Freezing one spin at a time: a lower bound for a C₁₃H₁₃ anion with one hexagon in the Hubbard model

The neutral parent is C₁₃H₁₃, with the SMILES [CH2]C=Cc1cccc(C(=C)C=C)c1. Its 13 carbons, numbered in that order, have one π orbital each, and the 13 bonds are 1–2–…–10, 11–12, 4–13, 8–13 and 9–11. The Hamiltonian is H = −t Σ hᵢⱼ + U Σ nᵢ↑nᵢ↓, where hᵢⱼ = Σσ (c†ᵢσ cⱼσ + h.c.) hops along a bond. Here t = 1 and U = 2, so energies are in units of t.

We bound E₀, the lowest energy of this finite lattice model with 14 π electrons, from below using only 13×13 matrices.

Bounds are rounded outwards (lower ones down, upper ones up), unless marked “about”. Gaps and percentages come from the printed numbers.

The Hückel levels are ±2.277, ±1.841, ±1.460, ±1 (twice), ±0.542 and 0, so 14 free electrons close a shell below a gap of 0.542. Minimizing the one-body part and the interaction separately gives about −14.24. From above, the best determinant found, which breaks spin symmetry with |n↑ − n↓| up to 0.49, gives −8.649 and a matrix-product state of bond dimension 200 gives E₀ ≤ −9.582, a correlation energy of 0.933.

Every multiplet has a state with seven electrons of each spin. Write H = H↑ + H↓, where H↑ has the up spins' one-body terms and half of the interaction. The down electrons don't move in H↑ (a Falicov–Kimball model), so its minimum is found by freezing them on seven atoms, raising those by 1, and filling the lowest seven levels. H↓ has the same minimum. There are 1,716 patterns, and all were bounded in interval arithmetic in 0.2 s. These are the lowest eight and the highest two. A bond is cut if just one of its ends holds a frozen electron.

frozen on | equivalent patterns | bonds cut | moving electrons there | energy ≥
{2, 4, 6, 8, 9, 10, 11} | 1 | 10 | 2.49 | −5.1532
{2, 4, 6, 7, 8, 10, 11} | 1 | 11 | 2.52 | −5.1253
{2, 4, 5, 6, 8, 10, 11} | 1 | 11 | 2.53 | −5.1216
{2, 4, 6, 8, 10, 11, 13} | 1 | 11 | 2.54 | −5.1162
{2, 4, 6, 8, 9, 10, 12} | 1 | 11 | 2.57 | −5.1067
{2, 4, 6, 8, 9, 12, 13} | 1 | 10 | 2.55 | −5.1049
{2, 4, 6, 7, 8, 9, 12} | 1 | 10 | 2.55 | −5.1047
{2, 4, 6, 8, 10, 11, 12} | 1 | 12 | 2.58 | −5.1039
{1, 2, 3, 9, 10, 11, 12} | 1 | 2 | 3.38 | −4.4593
{1, 2, 3, 4, 7, 9, 10} | 1 | 6 | 3.41 | −4.4489

With {2, 4, 6, 8, 9, 10, 11} frozen, the filled levels are −1.758, −1.219, −0.940, −0.618 (twice) and 0 (twice), and the next is 1.276. Before rounding, the filled levels add up to the table's first energy, so E₀ ≥ 2×(−5.1532) = −10.3064. That closes 84% of the distance from −14.24 to the upper bound and leaves 78% of the correlation energy.

Nothing yet makes the frozen and the moving electrons share one density, as the two spins do at Sᶻ = 0 in any multiplet. Adding Σ wᵢ(nᵢ↑ − nᵢ↓) to H↑ and subtracting it from H↓ leaves H unchanged, and keeps the halves mirror images. A moving electron now pays wᵢ and a frozen one −wᵢ. The table gives densities per spin and atom for the pattern above, each rounded on its own, and tuned values of w, with w₁ = 0.

atom | frozen | moving | trial state | w
1 | 0 | 0.81 | 0.60 | 0
2 | 1 | 0.32 | 0.54 | −0.13
3 | 0 | 0.77 | 0.64 | −0.03
4 | 1 | 0.34 | 0.53 | −0.15
5 | 0 | 0.72 | 0.55 | −0.09
6 | 1 | 0.31 | 0.52 | −0.12
7 | 0 | 0.72 | 0.55 | −0.09
8 | 1 | 0.34 | 0.52 | −0.13
9 | 1 | 0.52 | 0.50 | −0.12
10 | 1 | 0.33 | 0.51 | −0.08
11 | 1 | 0.32 | 0.50 | −0.11
12 | 0 | 0.76 | 0.50 | −0.09
13 | 0 | 0.73 | 0.54 | −0.09

lowest patterns now | bonds cut | filled levels' sum ≥ | Σw over the pattern | energy ≥
{1, 3, 6, 9, 11, 12, 13} | 9 | −5.5066 | −0.56 | −4.9466
{2, 3, 5, 7, 9, 12, 13} | 12 | −5.5855 | −0.64 | −4.9455
{1, 3, 5, 7, 8, 11, 13} | 10 | −5.4845 | −0.54 | −4.9445
{1, 2, 5, 7, 9, 12, 13} | 11 | −5.5538 | −0.61 | −4.9438
{1, 3, 6, 8, 9, 12, 13} | 10 | −5.5230 | −0.58 | −4.9430
{1, 4, 6, 7, 8, 10, 11} | 10 | −5.6227 | −0.68 | −4.9427

So E₀ ≥ 2×(−4.9466) = −9.8932, and the gap shrinks by 57%, to 33% of the correlation energy. For other U and electron numbers N the same steps give:

U | N | a lowest pattern at w = 0 | bonds cut | E₀ ≥ | with tuned w | E₀ ≤ (determinant)
−4 | 14 | {1, 3, 5, 7, 9, 12, 13} | 13 | −36.636 | −36.315 | −34.036
0.5 | 14 | {2, 4, 6, 8, 9, 10, 11} | 10 | −14.561 | −14.420 | −14.331
4 | 14 | {2, 4, 6, 8, 9, 10, 11} | 10 | −5.973 | −5.441 | −2.878
8 | 14 | {2, 4, 6, 8, 9, 10, 11} | 10 | 0.437 | 1.002 | 3.765
16 | 14 | {2, 4, 6, 8, 9, 10, 11} | 10 | 10.269 | 10.667 | 13.002
2 | 12 | {1, 3, 5, 7, 12, 13} | 10 | −12.307 | −11.894 | −10.649
2 | 16 | {2, 4, 5, 6, 7, 8, 11, 13} | 6 | −6.980 | −6.255 | −5.142